Example 1. Bounds on the energy as C–S changes: the molecule CH₃PS (SMILES PC=S), in the valence orbitals of 6-31G

The molecule CH₃PS (SMILES PC=S). Its nuclei are fixed at these points, in Å:
P 0.113 −0.131 1.498
C −0.011 0.625 −0.133
S −0.006 −0.169 −1.546
H4 −0.556 −1.307 1.183
H5 −1.001 0.52 2.02
H6 0.024 1.714 −0.141
We keep 18 electrons in 15 localized RHF/6-31G valence orbitals, freeze 22 core electrons and leave out everything beyond the span of the intrinsic atomic orbitals (built on a minimal ANO-RCC basis). They are 9 filled and 6 empty valence. We vary C–S, and find the orbitals anew at each point.

At each point H is the Hamiltonian in those orbitals, defined by its integrals rounded to doubles, and E₀ is its lowest singlet energy, in this finite basis and not the continuum. Energies are in millihartree, measured from −777.70093 hartree. Hartree–Fock means the solution that our iterations reach, which need not be the lowest. Bounds are proved, rounding errors included, and other numbers are only computed. The bounds are rounded outwards, and the windows between them come from the printed numbers. A solve can stop short of its optimum, usually by under 0.1 millihartree, so two solves of the same program can differ slightly.

A lower bound L comes from a semidefinite program that writes H − L as a sum of squares, plus terms that vanish at this electron number and spin. The P, Q and G conditions supply the squares O†O in which O is a sum of terms a_p a_q (P), of terms a†_p a†_q (Q), or of terms a†_p a_q and a constant (G). The T2′ condition supplies (C + u)†(C + u) + (C + v)(C + v)†, whose three-body parts cancel. Here C is a sum of cubic terms a†_p a_q a_r, and u and v are sums of single annihilators. The T1 condition supplies C†C + CC† with C a sum of terms a_p a_q a_r. For a singlet, T1 and T2′ each split by the spin of C, into a doublet and a quartet part. The quartet part of T2′ has no u or v, so it is plain T2. The dual program minimizes the energy over one- and two-electron density matrices that give the vanishing terms a zero mean and no allowed square a negative one. No real state need have these relaxed density matrices. A square's mean is a quadratic form in its coefficients, so each condition says that this form's matrix has no negative eigenvalue. To write it, we normal-order the terms with respect to Hartree–Fock, and count distinct products of spin-orbital operators as orthonormal.

In the tables of lower bounds, each row adds its own conditions to P, Q and G. T2′ there means its doublet part. Some rows restrict the index triples pqr of C, but not u and v. Occupied means filled in Hartree–Fock. Before the bound comes the lowest eigenvalue of the added matrix at the relaxed density matrices of P, Q and G (in the last row, of T1 and the T2 quartet at those of T2′), in thousandths. A negative eigenvalue is a violation, and any above −0.05 is shown as 0. The charge is the net charge of S, from intrinsic atomic orbitals (built on a minimal ANO-RCC basis), with each outer orbital counted on its own atom.

Upper bounds come from selected-CI trial states of up to about a million determinants. For each state we try two or more choices of orbitals and starting point, suggested by a rough solve with the whole T2′ doublet, and keep the most promising. The number in brackets after each upper bound is the state's second-order perturbation correction, which estimates how far the bound is from the truth, unless the search has missed a lower state. Where a second-order correction has too many terms to sum, we estimate it from a random sample of them. After the rough solve, each solve starts near the trial state's density matrices or from an earlier solution, so a relaxed value that hardly affects the lower bound can stay too close to the trial state's.

To gauge the correlation, we look at some of the strongest pair excitations, which move both electrons of a filled orbital i to an empty one a. Each couples to Hartree–Fock by K = (ia|ia) and lies Δ above it, so mixing in that one alone changes the energy by Δ/2 − √(Δ²/4 + K²). We also test some standard approximations, for the same H, against the bounds, and round them towards the bounds. The Hartree–Fock and coupled-cluster equations have several solutions, and we give the ones that our iterations reach. Our Hartree–Fock solution need not be the lowest, and the approximations' errors depend on it. A leading U means that the method starts from unrestricted Hartree–Fock. Such a method mixes spins, so it may describe a lower state of another spin. We seek an unrestricted Hartree–Fock solution from ten random starts, go on with the most promising, and give it wherever it converges to more than 0.1 below the restricted one. We discard a search that doesn't converge, even if it has already gone far lower.

At 1.62 Å.
Hartree–Fock gives 0.0, and unrestricted −0.9 with ⟨S²⟩ = 0.18.
Pair excitations: π(C–S) → π*(C–S) has K = 120 and Δ = 529, which give −25.9; σ(C–H6) → σ*(C–H6) has K = 157 and Δ = 1742, which give −14.0.
Approximations: MP2 −119.8, CCSD −148.3, CCSD(T) −150.5, UMP2 −110.4, UCCSD −148.4, UCCSD(T) −150.3.
The trial state has the natural occupations …, 1.97, 1.91, 0.10, 0.04, … and the charge −0.03, and gives E₀ ≤ −151.2 (−0.01).
conditions | T2′ triples | lowest eigenvalue | E₀ ≥ | window | relaxed charge
P, Q and G alone | 0 | – | −194.4 | 43.2 | −0.03
T2 quartet | – | −10.9 | −172.7 | 21.5 | −0.03
T2′ with p empty and q and r occupied, or the reverse | 810 | −18.9 | −173.4 | 22.2 | −0.04
T2′ with q and r occupied | 1215 | −19.9 | −174.2 | 23.0 | −0.03
T2′ with at least one index occupied | 3159 | −31.4 | −153.3 | 2.1 | −0.03
T2′ in full | 3375 | −32.3 | −152.7 | 1.5 | −0.03
T2′, T1 and the T2 quartet | – | 0 | −152.7 | 1.5 | −0.03
Too high: MP2 by at least 31.4, CCSD by at least 2.9, CCSD(T) by at least 0.7, UMP2 by at least 40.8, UCCSD by at least 2.8 and UCCSD(T) by at least 0.9.

At 1.90 Å, where the nuclei that differ from the full geometry above are at S −0.004 −0.305 −1.79.
Hartree–Fock gives 28.6, and unrestricted 15.3 with ⟨S²⟩ = 0.68.
Pair excitations: π(C–S) → π*(C–S) has K = 104 and Δ = 494, which give −21.0; σ(C–H6) → σ*(C–H6) has K = 157 and Δ = 1751, which give −14.0.
Approximations: MP2 −100.8, CCSD −133.2, CCSD(T) −138.1, UMP2 −79.8, UCCSD −134.4, UCCSD(T) −136.4.
The trial state has the natural occupations …, 1.94, 1.86, 0.15, 0.06, … and the charge −0.14, and gives E₀ ≤ −139.1 (−0.02).
conditions | T2′ triples | lowest eigenvalue | E₀ ≥ | window | relaxed charge
P, Q and G alone | 0 | – | −187.6 | 48.5 | −0.15
T2 quartet | – | −13.3 | −163.9 | 24.8 | −0.14
T2′ with p empty and q and r occupied, or the reverse | 810 | −22.1 | −167.3 | 28.2 | −0.15
T2′ with q and r occupied | 1215 | −22.4 | −167.1 | 28.0 | −0.15
T2′ with at least one index occupied | 3159 | −38.0 | −142.1 | 3.0 | −0.14
T2′ in full | 3375 | −39.3 | −141.1 | 2.0 | −0.14
T2′, T1 and the T2 quartet | – | 0 | −141.1 | 2.0 | −0.14
Too high: MP2 by at least 38.3, CCSD by at least 5.9, CCSD(T) by at least 1.0, UMP2 by at least 59.3, UCCSD by at least 4.7 and UCCSD(T) by at least 2.7.

At 2.25 Å, where the nuclei that differ from the full geometry above are at S −0.004 −0.477 −2.095.
Hartree–Fock gives 96.8, and unrestricted 63.1 with ⟨S²⟩ = 1.22.
Pair excitations: σ(C–H6) → σ*(C–H6) has K = 158 and Δ = 1737, which give −14.3; σ(P–H4) → σ*(P–H4) has K = 134 and Δ = 1330, which give −13.4.
Approximations: MP2 −13.1, CCSD −68.7, CCSD(T) −79.9, UMP2 −12.7, UCCSD −72.1, UCCSD(T) −75.4.
The trial state has the natural occupations …, 1.88, 1.76, 0.25, 0.12, … and the charge −0.19, and gives E₀ ≤ −79.9 (−0.02).
conditions | T2′ triples | lowest eigenvalue | E₀ ≥ | window | relaxed charge
P, Q and G alone | 0 | – | −135.0 | 55.1 | −0.22
T2 quartet | – | −19.4 | −109.9 | 30.0 | −0.21
T2′ with p empty and q and r occupied, or the reverse | 810 | −24.7 | −117.6 | 37.7 | −0.21
T2′ with q and r occupied | 1215 | −23.6 | −116.4 | 36.5 | −0.21
T2′ with at least one index occupied | 3159 | −47.8 | −85.1 | 5.2 | −0.20
T2′ in full | 3375 | −50.6 | −83.6 | 3.7 | −0.20
T2′, T1 and the T2 quartet | – | 0 | −83.6 | 3.7 | −0.20
Too high: MP2 by at least 66.8, CCSD by at least 11.2, UMP2 by at least 67.2, UCCSD by at least 7.8 and UCCSD(T) by at least 4.5. Between the bounds or within 0.1 of them: CCSD(T).

At 2.70 Å, where the nuclei that differ from the full geometry above are at S −0.002 −0.698 −2.487.
Hartree–Fock gives 150.0, and unrestricted 126.3 with ⟨S²⟩ = 1.35.
Pair excitations: σ(C–H6) → σ*(C–H6) has K = 159 and Δ = 1739, which give −14.4; σ(P–H4) → σ*(P–H4) has K = 134 and Δ = 1329, which give −13.4.
Approximations: MP2 61.5, CCSD 37.1, CCSD(T) 32.3, UMP2 57.0, UCCSD −16.3, UCCSD(T) −36.9.
The trial state has the natural occupations …, 1.70, 1.45, 0.56, 0.31, … and the charge −0.11, and gives E₀ ≤ −20.6 (−0.02).
conditions | T2′ triples | lowest eigenvalue | E₀ ≥ | window | relaxed charge
P, Q and G alone | 0 | – | −80.1 | 59.5 | −0.20
T2 quartet | – | −45.2 | −56.4 | 35.8 | −0.18
T2′ with p empty and q and r occupied, or the reverse | 810 | −22.6 | −68.0 | 47.4 | −0.19
T2′ with q and r occupied | 1215 | −24.5 | −64.7 | 44.1 | −0.19
T2′ with at least one index occupied | 3159 | −72.8 | −29.4 | 8.8 | −0.16
T2′ in full | 3375 | −75.8 | −26.6 | 6.0 | −0.16
T2′, T1 and the T2 quartet | – | −3.2 | −26.4 | 5.8 | −0.16
Too low: UCCSD(T) by at least 10.5. Too high: MP2 by at least 82.1, CCSD by at least 57.7, CCSD(T) by at least 52.9, UMP2 by at least 77.6 and UCCSD by at least 4.3.

At 3.25 Å, where the nuclei that differ from the full geometry above are at S −0.001 −0.967 −2.966.
Hartree–Fock gives 179.7. Our unrestricted search doesn't converge to a solution more than 0.1 lower here, so we discard it, however low it has gone.
Pair excitations: σ(C–H6) → σ*(C–H6) has K = 158 and Δ = 1744, which give −14.2; σ(P–H4) → σ*(P–H4) has K = 133 and Δ = 1329, which give −13.2.
Approximations: MP2 99.9. Our CCSD iterations don't converge.
The trial state has the natural occupations …, 1.37, 1.10, 0.91, 0.64, … and the charge −0.03, and gives E₀ ≤ 3.1 (−0.08).
conditions | T2′ triples | lowest eigenvalue | E₀ ≥ | window | relaxed charge
P, Q and G alone | 0 | – | −52.0 | 55.1 | −0.16
T2 quartet | – | −40.1 | −31.2 | 34.3 | −0.14
T2′ with p empty and q and r occupied, or the reverse | 810 | −18.0 | −43.8 | 46.9 | −0.15
T2′ with q and r occupied | 1215 | −24.6 | −37.3 | 40.4 | −0.15
T2′ with at least one index occupied | 3159 | −83.8 | −6.0 | 9.1 | −0.12
T2′ in full | 3375 | −90.2 | −2.7 | 5.8 | −0.11
T2′, T1 and the T2 quartet | – | −5.9 | −1.9 | 5.0 | −0.09
Too high: MP2 by at least 96.8.

At 4.00 Å, where the nuclei that differ from the full geometry above are at S 0.002 −1.335 −3.62.
Hartree–Fock gives 193.6, and unrestricted 130.8 with ⟨S²⟩ = 1.69.
Pair excitations: p(S) → p′′(S) has K = 26 and Δ = 12, which give −20.7; σ(C–H6) → σ*(C–H6) has K = 158 and Δ = 1746, which give −14.2.
Approximations: MP2 117.3, CCSD 71.7, CCSD(T) 70.0, UMP2 71.2. Our UCCSD iterations don't converge.
The trial state has the natural occupations …, 1.13, 1.02, 0.98, 0.87, … and the charge 0.00, and gives E₀ ≤ 7.5 (0.00).
conditions | T2′ triples | lowest eigenvalue | E₀ ≥ | window | relaxed charge
P, Q and G alone | 0 | – | −42.9 | 50.4 | −0.14
T2 quartet | – | −38.8 | −23.6 | 31.1 | −0.12
T2′ with p empty and q and r occupied, or the reverse | 810 | −15.9 | −36.4 | 43.9 | −0.13
T2′ with q and r occupied | 1215 | −24.9 | −28.5 | 36.0 | −0.12
T2′ with at least one index occupied | 3159 | −80.7 | 0.3 | 7.2 | −0.09
T2′ in full | 3375 | −83.6 | 3.2 | 4.3 | −0.08
T2′, T1 and the T2 quartet | – | −5.6 | 4.0 | 3.5 | −0.05
Too high: MP2 by at least 109.8, CCSD by at least 64.2, CCSD(T) by at least 62.5 and UMP2 by at least 63.7.

The best bounds put the energy relative to 1.62 Å in these intervals.
point | at least | at most
1.90 Å | 10.1 | 13.6
2.25 Å | 67.6 | 72.8
2.70 Å | 124.8 | 132.1
3.25 Å | 149.3 | 155.8
4.00 Å | 155.2 | 160.2
They prove that 1.62 Å is the lowest of these points.

Example 2. Bounds on the energy as C2–C3 changes: isopropylamine, in the valence orbitals of 6-31G

The definitions and methods carry over from above, with every symbol now referring to this example.

Isopropylamine (C₃H₉N, SMILES CC(C)N, with its heavy atoms numbered from the left). Its nuclei are fixed at these points, in Å:
C1 0.086 0.457 −1.366
C2 −0.379 −0.033 0.002
C3 0.113 0.908 1.11
N 0.059 −1.41 0.176
H5 1.172 0.516 −1.396
H6 −0.321 1.442 −1.577
H7 −0.244 −0.236 −2.135
H8 −1.476 −0.052 0.018
H9 −0.264 1.915 0.951
H10 −0.228 0.563 2.085
H11 1.202 0.945 1.117
H12 −0.249 −1.77 1.073
H13 1.073 −1.454 0.158
We keep 26 electrons in 25 localized RHF/6-31G valence orbitals, freeze 8 core electrons and leave out everything beyond the span of the intrinsic atomic orbitals (built on a minimal ANO-RCC basis). They are 13 filled and 12 empty valence. We vary C2–C3, and find the orbitals anew at each point.

Energies are in millihartree, measured from −173.21156 hartree.

The charge is the net charge of C3, H9, H10 and H11, from intrinsic atomic orbitals (built on a minimal ANO-RCC basis), with each outer orbital counted on its own atom.

Our Hartree–Fock solution need not be the lowest, and the approximations' errors depend on it.

At 1.53 Å.
Hartree–Fock gives 0.0.
Pair excitations: σ(N–H13) → σ*(N–H13) has K = 173 and Δ = 1866, which give −15.9; σ(C2–H8) → σ*(C2–H8) has K = 160 and Δ = 1701, which give −14.9.
Approximations: MP2 −203.3, CCSD −266.1, CCSD(T) −267.7.
The trial state has the natural occupations …, 1.97, 1.97, 0.03, 0.03, … and the charge −0.04, and gives E₀ ≤ −267.3 (−0.92).
conditions | T2′ triples | lowest eigenvalue | E₀ ≥ | window | relaxed charge
P, Q and G alone | 0 | – | −364.9 | 97.6 | −0.04
T1 | – | −12.8 | −311.0 | 43.7 | −0.04
T2 quartet | – | −11.6 | −314.1 | 46.8 | −0.04
T2′ with a repeated index | 1825 | −17.7 | −341.2 | 73.9 | −0.04
T2′ in full | 15625 | −45.9 | −270.3 | 3.0 | −0.04
T2′, T1 and the T2 quartet | – | 0 | −270.3 | 3.0 | −0.04
Too high: MP2 by at least 64.0 and CCSD by at least 1.2. Between the bounds or within 0.1 of them: CCSD(T).

At 1.80 Å, where the nuclei that differ from the full geometry above are at C3 0.199 1.071 1.302; H9 −0.178 2.078 1.143; H10 −0.142 0.726 2.277; H11 1.288 1.107 1.309.
Hartree–Fock gives 24.2.
Pair excitations: σ(C2–C3) → σ*(C2–C3) has K = 154 and Δ = 1173, which give −19.9; σ(N–H13) → σ*(N–H13) has K = 173 and Δ = 1864, which give −15.9.
Approximations: MP2 −184.9, CCSD −249.6, CCSD(T) −251.5.
The trial state has the natural occupations …, 1.97, 1.95, 0.05, 0.03, … and the charge −0.06, and gives E₀ ≤ −251.2 (−0.93).
conditions | T2′ triples | lowest eigenvalue | E₀ ≥ | window | relaxed charge
P, Q and G alone | 0 | – | −347.8 | 96.6 | −0.07
T1 | – | −13.6 | −293.9 | 42.7 | −0.07
T2 quartet | – | −12.5 | −297.1 | 45.9 | −0.07
T2′ with a repeated index | 1825 | −18.6 | −324.7 | 73.5 | −0.07
T2′ in full | 15625 | −48.8 | −254.3 | 3.1 | −0.06
T2′, T1 and the T2 quartet | – | 0 | −254.3 | 3.1 | −0.06
Too high: MP2 by at least 66.3 and CCSD by at least 1.6. Between the bounds or within 0.1 of them: CCSD(T).

At 2.20 Å, where the nuclei that differ from the full geometry above are at C3 0.327 1.316 1.59; H9 −0.05 2.323 1.431; H10 −0.013 0.971 2.565; H11 1.416 1.353 1.597.
Hartree–Fock gives 89.9, and unrestricted 88.9 with ⟨S²⟩ = 0.16.
Pair excitations: σ(C2–C3) → σ*(C2–C3) has K = 152 and Δ = 714, which give −31.0; σ(N–H13) → σ*(N–H13) has K = 173 and Δ = 1864, which give −15.9.
Approximations: MP2 −130.0, CCSD −197.6, CCSD(T) −200.4, UMP2 −121.2, UCCSD −197.5, UCCSD(T) −200.3.
The trial state has the natural occupations …, 1.97, 1.90, 0.10, 0.03, … and the charge −0.10, and gives E₀ ≤ −200.3 (−1.0).
conditions | T2′ triples | lowest eigenvalue | E₀ ≥ | window | relaxed charge
P, Q and G alone | 0 | – | −297.6 | 97.3 | −0.11
T1 | – | −14.3 | −243.3 | 43.0 | −0.10
T2 quartet | – | −12.8 | −246.9 | 46.6 | −0.11
T2′ with a repeated index | 1825 | −17.8 | −275.2 | 74.9 | −0.11
T2′ in full | 15625 | −51.0 | −203.8 | 3.5 | −0.10
T2′, T1 and the T2 quartet | – | 0 | −203.8 | 3.5 | −0.10
Too high: MP2 by at least 70.3, CCSD by at least 2.7, UMP2 by at least 79.1 and UCCSD by at least 2.8. Between the bounds or within 0.1 of them: CCSD(T) and UCCSD(T).

At 2.70 Å, where the nuclei that differ from the full geometry above are at C3 0.487 1.623 1.952; H9 0.11 2.63 1.793; H10 0.147 1.278 2.927; H11 1.576 1.659 1.959.
Hartree–Fock gives 163.3, and unrestricted 126.2 with ⟨S²⟩ = 0.75.
Pair excitations: σ(C2–C3) → σ*(C2–C3) has K = 151 and Δ = 468, which give −44.5; σ(N–H13) → σ*(N–H13) has K = 173 and Δ = 1864, which give −15.9.
Approximations: MP2 −72.3, CCSD −143.8, CCSD(T) −148.8, UMP2 −61.8, UCCSD −143.0, UCCSD(T) −147.2.
The trial state has the natural occupations …, 1.97, 1.78, 0.23, 0.03, … and the charge −0.10, and gives E₀ ≤ −148.9 (−1.2).
conditions | T2′ triples | lowest eigenvalue | E₀ ≥ | window | relaxed charge
P, Q and G alone | 0 | – | −248.8 | 99.9 | −0.13
T1 | – | −14.9 | −193.1 | 44.2 | −0.11
T2 quartet | – | −13.9 | −197.4 | 48.5 | −0.11
T2′ with a repeated index | 1825 | −17.9 | −225.8 | 76.9 | −0.12
T2′ in full | 15625 | −53.6 | −152.7 | 3.8 | −0.10
T2′, T1 and the T2 quartet | – | 0 | −152.7 | 3.8 | −0.10
Too high: MP2 by at least 76.6, CCSD by at least 5.1, CCSD(T) by at least 0.1, UMP2 by at least 87.1, UCCSD by at least 5.9 and UCCSD(T) by at least 1.7.

At 3.25 Å, where the nuclei that differ from the full geometry above are at C3 0.664 1.96 2.348; H9 0.287 2.967 2.189; H10 0.323 1.615 3.324; H11 1.753 1.996 2.356.
Hartree–Fock gives 221.9, and unrestricted 139.4 with ⟨S²⟩ = 0.93.
Pair excitations: σ(C2–C3) → σ*(C2–C3) has K = 156 and Δ = 361, which give −58.1; σ(N–H13) → σ*(N–H13) has K = 172 and Δ = 1863, which give −15.7.
Approximations: MP2 −33.9, CCSD −109.3, CCSD(T) −118.4, UMP2 −43.3, UCCSD −111.1, UCCSD(T) −114.3.
The trial state has the natural occupations …, 1.97, 1.59, 0.42, 0.03, … and the charge −0.06, and gives E₀ ≤ −117.5 (−1.4).
conditions | T2′ triples | lowest eigenvalue | E₀ ≥ | window | relaxed charge
P, Q and G alone | 0 | – | −219.3 | 101.8 | −0.11
T1 | – | −17.4 | −162.3 | 44.8 | −0.07
T2 quartet | – | −15.9 | −167.4 | 49.9 | −0.08
T2′ with a repeated index | 1825 | −18.1 | −195.5 | 78.0 | −0.10
T2′ in full | 15625 | −53.5 | −121.8 | 4.3 | −0.06
T2′, T1 and the T2 quartet | – | 0 | −121.8 | 4.3 | −0.06
Too high: MP2 by at least 83.6, CCSD by at least 8.2, UMP2 by at least 74.2, UCCSD by at least 6.4 and UCCSD(T) by at least 3.2. Between the bounds or within 0.1 of them: CCSD(T).

At 4.00 Å, where the nuclei that differ from the full geometry above are at C3 0.904 2.42 2.889; H9 0.527 3.427 2.731; H10 0.563 2.075 3.865; H11 1.993 2.456 2.897.
Hartree–Fock gives 276.9, and unrestricted 144.9 with ⟨S²⟩ = 0.99.
Pair excitations: σ(C2–C3) → σ*(C2–C3) has K = 169 and Δ = 301, which give −75.8; σ(N–H13) → σ*(N–H13) has K = 172 and Δ = 1860, which give −15.8.
Approximations: MP2 −15.6, CCSD −90.3, CCSD(T) −107.4, UMP2 −35.7, UCCSD −99.4, UCCSD(T) −101.0.
The trial state has the natural occupations …, 1.97, 1.35, 0.66, 0.03, … and the charge −0.02, and gives E₀ ≤ −101.7 (−1.8).
conditions | T2′ triples | lowest eigenvalue | E₀ ≥ | window | relaxed charge
P, Q and G alone | 0 | – | −203.6 | 101.9 | −0.07
T1 | – | −15.0 | −146.1 | 44.4 | −0.03
T2 quartet | – | −18.3 | −152.1 | 50.4 | −0.05
T2′ with a repeated index | 1825 | −17.9 | −179.9 | 78.2 | −0.07
T2′ in full | 15625 | −52.1 | −106.4 | 4.7 | −0.03
T2′, T1 and the T2 quartet | – | −0.3 | −106.4 | 4.7 | −0.03
Too low: CCSD(T) by at least 1.0. Too high: MP2 by at least 86.1, CCSD by at least 11.4, UMP2 by at least 66.0, UCCSD by at least 2.3 and UCCSD(T) by at least 0.7.

The best bounds put the energy relative to 1.53 Å in these intervals.
point | at least | at most
1.80 Å | 13.0 | 19.1
2.20 Å | 63.5 | 70.0
2.70 Å | 114.6 | 121.4
3.25 Å | 145.5 | 152.8
4.00 Å | 160.9 | 168.6
They prove that 1.53 Å is the lowest of these points.

Example 3. Bounds on the energy as C1–Zn and Zn–C3 change: dimethylzinc, in the valence orbitals of 6-31G

The definitions and methods carry over from above, with every symbol now referring to this example.

Dimethylzinc (C₂H₆Zn, SMILES C[Zn]C, with its heavy atoms numbered from the left). Its nuclei are fixed at these points, in Å:
C1 0 2.042 0
Zn 0 0 0
C3 0 −2.042 0
H4 0.505 2.445 −0.874
H5 0.505 2.445 0.874
H6 −1.009 2.445 0
H7 −0.505 −2.445 −0.874
H8 −0.505 −2.445 0.874
H9 1.009 −2.445 0
We keep 26 electrons in 23 localized RHF/6-31G valence orbitals, freeze 22 core electrons and leave out everything beyond the span of the intrinsic atomic orbitals (built on a minimal ANO-RCC basis, with the valence p shell on Zn). They are 13 filled and 10 empty valence. We vary C1–Zn and Zn–C3, and find the orbitals anew at each point.

Energies are in millihartree, measured from −1856.66855 hartree.

We use the doublet part of T2′, in which C has spin ½ and is a sum of terms E_pq a_r, where E_pq = a†_p↑ a_q↑ + a†_p↓ a_q↓.

In the tables of lower bounds, each row adds its own conditions to P, Q and G. Before the bound comes the lowest eigenvalue of the added matrix at the relaxed density matrices of P, Q and G, in thousandths. The charge is the net charge of Zn, C3, H7, H8 and H9, from intrinsic atomic orbitals (built on a minimal ANO-RCC basis, with the valence p shell on Zn), with each outer orbital counted on its own atom.

Our Hartree–Fock solution need not be the lowest, and the approximations' errors depend on it.

At 2.04 Å.
Hartree–Fock gives 0.0.
Pair excitations: σ(C3–H8) → σ*(C3–H8) has K = 156 and Δ = 1713, which give −14.1; σ(C1–Zn) → σ*(C1–Zn) has K = 98 and Δ = 1060, which give −9.0.
Approximations: MP2 −121.5, CCSD −160.0, CCSD(T) −161.3.
The trial state has the natural occupations …, 1.97, 1.96, 0.05, 0.02, … and the charge 0.22, and gives E₀ ≤ −161.6 (−0.15).
conditions | T2′ triples | lowest eigenvalue | E₀ ≥ | window | relaxed charge
P, Q and G alone | 0 | – | −215.6 | 54.0 | 0.20
T2′ with p occupied | 6877 | −29.6 | −180.1 | 18.5 | 0.20
T2′ with q or r occupied | 9867 | −29.2 | −166.7 | 5.1 | 0.22
T2′ with at least one index occupied | 11167 | −34.5 | −163.6 | 2.0 | 0.22
T2′ in full | 12167 | −35.9 | −163.0 | 1.4 | 0.22
Too high: MP2 by at least 40.1, CCSD by at least 1.6 and CCSD(T) by at least 0.3.

At 2.35 Å, where the nuclei that differ from the full geometry above are at Zn 0 −0.308 0; C3 0 −2.658 0; H7 −0.505 −3.061 −0.874; H8 −0.505 −3.061 0.874; H9 1.009 −3.061 0.
Hartree–Fock gives 43.7.
Pair excitations: σ(C1–H5) → σ*(C1–H5) has K = 157 and Δ = 1703, which give −14.4; σ(Zn–C3) → σ*(Zn–C3) has K = 106 and Δ = 811, which give −13.6.
Approximations: MP2 −83.6, CCSD −126.7, CCSD(T) −128.2.
The trial state has the natural occupations …, 1.95, 1.92, 0.08, 0.03, … and the charge 0.16, and gives E₀ ≤ −128.8 (−0.12).
conditions | T2′ triples | lowest eigenvalue | E₀ ≥ | window | relaxed charge
P, Q and G alone | 0 | – | −182.4 | 53.6 | 0.14
T2′ with p occupied | 6877 | −30.9 | −149.0 | 20.2 | 0.14
T2′ with q or r occupied | 9867 | −30.1 | −134.4 | 5.6 | 0.16
T2′ with at least one index occupied | 11167 | −36.9 | −131.0 | 2.2 | 0.16
T2′ in full | 12167 | −37.6 | −130.3 | 1.5 | 0.16
Too high: MP2 by at least 45.2, CCSD by at least 2.1 and CCSD(T) by at least 0.6.

At 2.75 Å, where the nuclei that differ from the full geometry above are at Zn 0 −0.708 0; C3 0 −3.458 0; H7 −0.505 −3.861 −0.874; H8 −0.505 −3.861 0.874; H9 1.009 −3.861 0.
Hartree–Fock gives 126.5, and unrestricted 109.7 with ⟨S²⟩ = 0.77.
Pair excitations: σ(C1–Zn) → σ*(C1–Zn) has K = 112 and Δ = 565, which give −21.4; σ(C1–H4) → σ*(C1–H4) has K = 157 and Δ = 1702, which give −14.4.
Approximations: MP2 −11.5, CCSD −63.6, CCSD(T) −66.4, UMP2 2.5, UCCSD −60.7, UCCSD(T) −63.8.
The trial state has the natural occupations …, 1.92, 1.80, 0.20, 0.05, … and the charge 0.09, and gives E₀ ≤ −67.6 (−0.14).
conditions | T2′ triples | lowest eigenvalue | E₀ ≥ | window | relaxed charge
P, Q and G alone | 0 | – | −121.9 | 54.3 | 0.07
T2′ with p occupied | 6877 | −32.3 | −91.7 | 24.1 | 0.08
T2′ with q or r occupied | 9867 | −31.2 | −74.3 | 6.7 | 0.08
T2′ with at least one index occupied | 11167 | −39.8 | −70.5 | 2.9 | 0.08
T2′ in full | 12167 | −41.3 | −69.3 | 1.7 | 0.08
Too high: MP2 by at least 56.1, CCSD by at least 4.0, CCSD(T) by at least 1.2, UMP2 by at least 70.1, UCCSD by at least 6.9 and UCCSD(T) by at least 3.8.

At 3.25 Å, where the nuclei that differ from the full geometry above are at Zn 0 −1.208 0; C3 0 −4.458 0; H7 −0.505 −4.861 −0.874; H8 −0.505 −4.861 0.874; H9 1.009 −4.861 0.
Hartree–Fock gives 221.0, and unrestricted 137.2 with ⟨S²⟩ = 1.08.
Pair excitations: σ(C1–Zn) → σ*(C1–Zn–C3) has K = 88 and Δ = 396, which give −18.7; σ(C1–H5) → σ*(C1–H5) has K = 157 and Δ = 1704, which give −14.3.
Approximations: MP2 63.6, CCSD −9.1, CCSD(T) −17.2, UMP2 40.3, UCCSD −10.8, UCCSD(T) −11.8.
The trial state has the natural occupations …, 1.89, 1.43, 0.56, 0.06, … and the charge 0.01, and gives E₀ ≤ −17.1 (−0.18).
conditions | T2′ triples | lowest eigenvalue | E₀ ≥ | window | relaxed charge
P, Q and G alone | 0 | – | −70.2 | 53.1 | 0.01
T2′ with p occupied | 6877 | −29.4 | −44.0 | 26.9 | 0.01
T2′ with q or r occupied | 9867 | −29.8 | −24.7 | 7.6 | 0.02
T2′ with at least one index occupied | 11167 | −38.2 | −20.8 | 3.7 | 0.01
T2′ in full | 12167 | −41.7 | −19.0 | 1.9 | 0.01
Too high: MP2 by at least 80.7, CCSD by at least 8.0, UMP2 by at least 57.4, UCCSD by at least 6.3 and UCCSD(T) by at least 5.3. Between the bounds or within 0.1 of them: CCSD(T).

At 3.90 Å, where the nuclei that differ from the full geometry above are at Zn 0 −1.858 0; C3 0 −5.758 0; H7 −0.505 −6.161 −0.874; H8 −0.505 −6.161 0.874; H9 1.009 −6.161 0.
Hartree–Fock gives 306.3, and unrestricted 146.1 with ⟨S²⟩ = 1.03.
Pair excitations: σ′(C1–Zn–C3) → σ*(C1–Zn–C3) has K = 142 and Δ = 134, which give −90.0; σ(C3–H8) → σ*(C3–H8) has K = 156 and Δ = 1706, which give −14.1.
Approximations: MP2 105.5, CCSD 8.8, CCSD(T) −9.5, UMP2 50.3, UCCSD 1.4, UCCSD(T) 1.1.
The trial state has the natural occupations …, 1.88, 1.14, 0.86, 0.04, … and the charge −0.01, and gives E₀ ≤ 0.7 (−0.10).
conditions | T2′ triples | lowest eigenvalue | E₀ ≥ | window | relaxed charge
P, Q and G alone | 0 | – | −46.1 | 46.8 | −0.01
T2′ with p occupied | 6877 | −27.2 | −23.3 | 24.0 | −0.01
T2′ with q or r occupied | 9867 | −30.3 | −5.3 | 6.0 | −0.01
T2′ with at least one index occupied | 11167 | −45.1 | −2.2 | 2.9 | −0.01
T2′ in full | 12167 | −46.9 | −0.8 | 1.5 | −0.01
Too low: CCSD(T) by at least 8.7. Too high: MP2 by at least 104.8, CCSD by at least 8.1, UMP2 by at least 49.6, UCCSD by at least 0.7 and UCCSD(T) by at least 0.4.

At 4.70 Å, where the nuclei that differ from the full geometry above are at Zn 0 −2.658 0; C3 0 −7.358 0; H7 −0.505 −7.761 −0.874; H8 −0.505 −7.761 0.874; H9 1.009 −7.761 0.
Hartree–Fock gives 360.5, and unrestricted 149.3 with ⟨S²⟩ = 1.01.
Pair excitations: sp(C1) − sp(C3) → py(C1) − py(C3) has K = 203 and Δ = 93, which give −161.8; σ(C1–H5) → σ*(C1–H5) has K = 155 and Δ = 1704, which give −14.0.
Approximations: MP2 30.2, CCSD 12.9, CCSD(T) −3.8, UMP2 54.2, UCCSD 5.4, UCCSD(T) 5.2.
The trial state has the natural occupations …, 1.88, 1.10, 0.90, 0.04, … and the charge 0.00, and gives E₀ ≤ 5.9 (−0.07).
conditions | T2′ triples | lowest eigenvalue | E₀ ≥ | window | relaxed charge
P, Q and G alone | 0 | – | −37.6 | 43.5 | −0.01
T2′ with p occupied | 6877 | −31.9 | −15.7 | 21.6 | −0.01
T2′ with q or r occupied | 9867 | −29.8 | 0.8 | 5.1 | 0.00
T2′ with at least one index occupied | 11167 | −45.5 | 3.5 | 2.4 | 0.00
T2′ in full | 12167 | −47.7 | 4.7 | 1.2 | 0.00
Too low: CCSD(T) by at least 8.5. Too high: MP2 by at least 24.3, CCSD by at least 7.0 and UMP2 by at least 48.3. Between the bounds or within 0.1 of them: UCCSD and UCCSD(T).

The best bounds put the energy relative to 2.04 Å in these intervals.
point | at least | at most
2.35 Å | 31.3 | 34.2
2.75 Å | 92.3 | 95.4
3.25 Å | 142.6 | 145.9
3.90 Å | 160.8 | 163.7
4.70 Å | 166.3 | 168.9
They prove that 2.04 Å is the lowest of these points.